A correlation in the Blume–Capel model on the edge-decorated honeycomb lattice

The infinite edge-decorated honeycomb lattice has sites A to E in each cell (x,y). The bonds are A–B, A–C, A–E(0,−1), B–D(−1,0), C–D, D–E and their translates, where a bare letter means cell 0. Each site has a spin σ = +1, 0 or −1. The Boltzmann weight has a factor (3/5)^(σᵢσⱼ) for each bond and 3^(σᵢ²) for each site. Bound ⟨σᵢσⱼ⟩ on sites A and C, averaged over the lattice's symmetries, in any periodic Gibbs state.

Bounds are rounded outwards (lower ones down, upper ones up), and the gaps between them come from the printed numbers.

Averaging over lattice symmetries and reversing all spins keeps a state Gibbs. In a Gibbs state any finite set of free sites has Boltzmann probabilities given its boundary (the Dobrushin–Lanford–Ruelle equations), but the boundary's distribution is unknown. So any quantity's average lies between its least and greatest conditional mean, and terms that average to zero by symmetry may be added to it first. The tables give these conditional means, with one boundary state for each distinct row of means, and in each ⟨X⟩ is the wanted average.

Let site 0 = B be free, with the boundary 1 = A, 2 = D(−1,0). Take X = (σ₀σ₁ + σ₀σ₂)/2.
boundary | odds +:0:− | X
++ | 81:75:625 | −544/781
+0 | 9:5:25 | −8/39
+− | 3:1:3 | 0
X is least at ++, so ⟨X⟩ ≥ −544/781. X is greatest at +−, so ⟨X⟩ ≤ 0.

Let sites 0 = A and 1 = B be free, with the boundary 2 = C, 3 = E(0,−1), 4 = D(−1,0). Take X = σ₀σ₁, Y = (σ₁σ₂ + σ₁σ₃)/2 and V = σ₂σ₃. By symmetry ⟨Y⟩ = ⟨V⟩.
boundary | X | Y | V | X − (1/7)(Y − V) | X + (1/8)(Y − V)
+++ | −0.101 | −0.143 | 1 | 0.062 | −0.244
++0 | −0.3745 | 0.2886 | 1 | −0.273 | −0.463
++− | −0.592 | 0.623 | 1 | −0.538 | −0.639
+0+ | −0.2121 | −0.1321 | 0 | −0.193 | −0.2286
+00 | −0.3624 | 0.0853 | 0 | −0.375 | −0.352
+0− | −0.5005 | 0.2723 | 0 | −0.5394 | −0.466
+−+ | −0.362 | 0 | −1 | −0.505 | −0.237
+−0 | −96/269 | 0 | −1 | −0.500 | −0.232
00+ | −0.362 | 0 | 0 | −0.362 | −0.362
000 | −96/269 | 0 | 0 | −0.357 | −0.357
X − (1/7)(Y − V) is least at +0−, so ⟨X⟩ ≥ −0.5394. X + (1/8)(Y − V) is greatest at +0+, so ⟨X⟩ ≤ −0.2286.

Let sites 0 = A, 1 = B and 2 = C be free, with the boundary 3 = E(0,−1), 4 = D(−1,0), 5 = D. Take X = (σ₀σ₁ + σ₀σ₂)/2, Y = (σ₁σ₅ + σ₂σ₄)/2, V = (σ₃σ₄ + σ₃σ₅)/2 and W = (σ₁σ₄ + σ₂σ₅)/2. By symmetry ⟨Y⟩ = ⟨V⟩ and ⟨X⟩ = ⟨W⟩.
boundary | X | Y | V | W | X + (1/7)(Y − V) + (3/10)(X − W) | X + (1/41)(Y − V)
+++ | −0.2714 | −0.3212 | 1 | −0.3212 | −0.445 | −0.304
++0 | −0.289 | 0.055 | 1/2 | −0.131 | −0.400 | −0.300
++− | −0.3102 | 0.3550 | 0 | −0.3550 | −0.246 | −0.302
+00 | −0.367 | 0 | 0 | 0 | −0.477 | −0.367
+0− | −0.438 | −0.113 | −1/2 | −0.273 | −0.432 | −0.429
+−− | −0.5464 | −0.5825 | −1 | −0.5825 | −0.476 | −0.536
0++ | −0.4250 | −0.4718 | 0 | −0.4718 | −0.4784 | −0.437
0+0 | −0.3645 | −0.0355 | 0 | −0.2079 | −0.417 | −0.365
0+− | −0.30574 | 0.35584 | 0 | −0.35584 | −0.240 | −0.29706
000 | −0.3617 | 0 | 0 | 0 | −0.470 | −0.362
X + (1/7)(Y − V) + (3/10)(X − W) is least at 0++, so ⟨X⟩ ≥ −0.4784. X + (1/41)(Y − V) is greatest at 0+−, so ⟨X⟩ ≤ −0.2970.

Using every such identity gives a linear program for the boundary states' probabilities. Each row below adds one set of free sites, which replaces any that it contains. Gaps are relative to |⟨σᵢσⱼ⟩|, which is 0.375 at the last row's midpoint.
region added | unknowns | ⟨σᵢσⱼ⟩ ≥ | ⟨σᵢσⱼ⟩ ≤ | gap | time
each single site | 10 | −0.639 | −0.096 | 145% | <0.01 s
A, B | 10 | −0.519 | −0.255 | 70% | <0.01 s
A, B, C | 10 | −0.472 | −0.304 | 45% | <0.01 s
D(−1,0), A, B | 27 | −0.472 | −0.307 | 44% | 0.01 s
E(0,−1), A, B, C | 23 | −0.472 | −0.329 | 38% | 0.01 s
C(−1,0), D(−1,0), A, B, C | 31 | −0.416 | −0.335 | 22% | 0.06 s
C(−1,0), D(−1,0), E(−1,0), A, B, C | 41 | −0.394 | −0.355 | 10% | 0.3 s
E(0,−1), C(−1,0), D(−1,0), E(−1,0), A, B, C | 17 | −0.394 | −0.355 | 10% | 0.1 s

In row 6, the range is [−0.474, −0.264] from one region and its own symmetries alone, [−0.417, −0.333] with identities between single sites and [−0.416, −0.335] with those between pairs. With the weight (3/5)^(σᵢσⱼ) changed to w^(σᵢσⱼ), row 6 gives [−0.958, −0.586] at w = 1/4, [−0.793, −0.494] at w = 2/5, [−0.217, −0.205] at w = 3/4 and [−0.135, −0.132] at w = 5/6.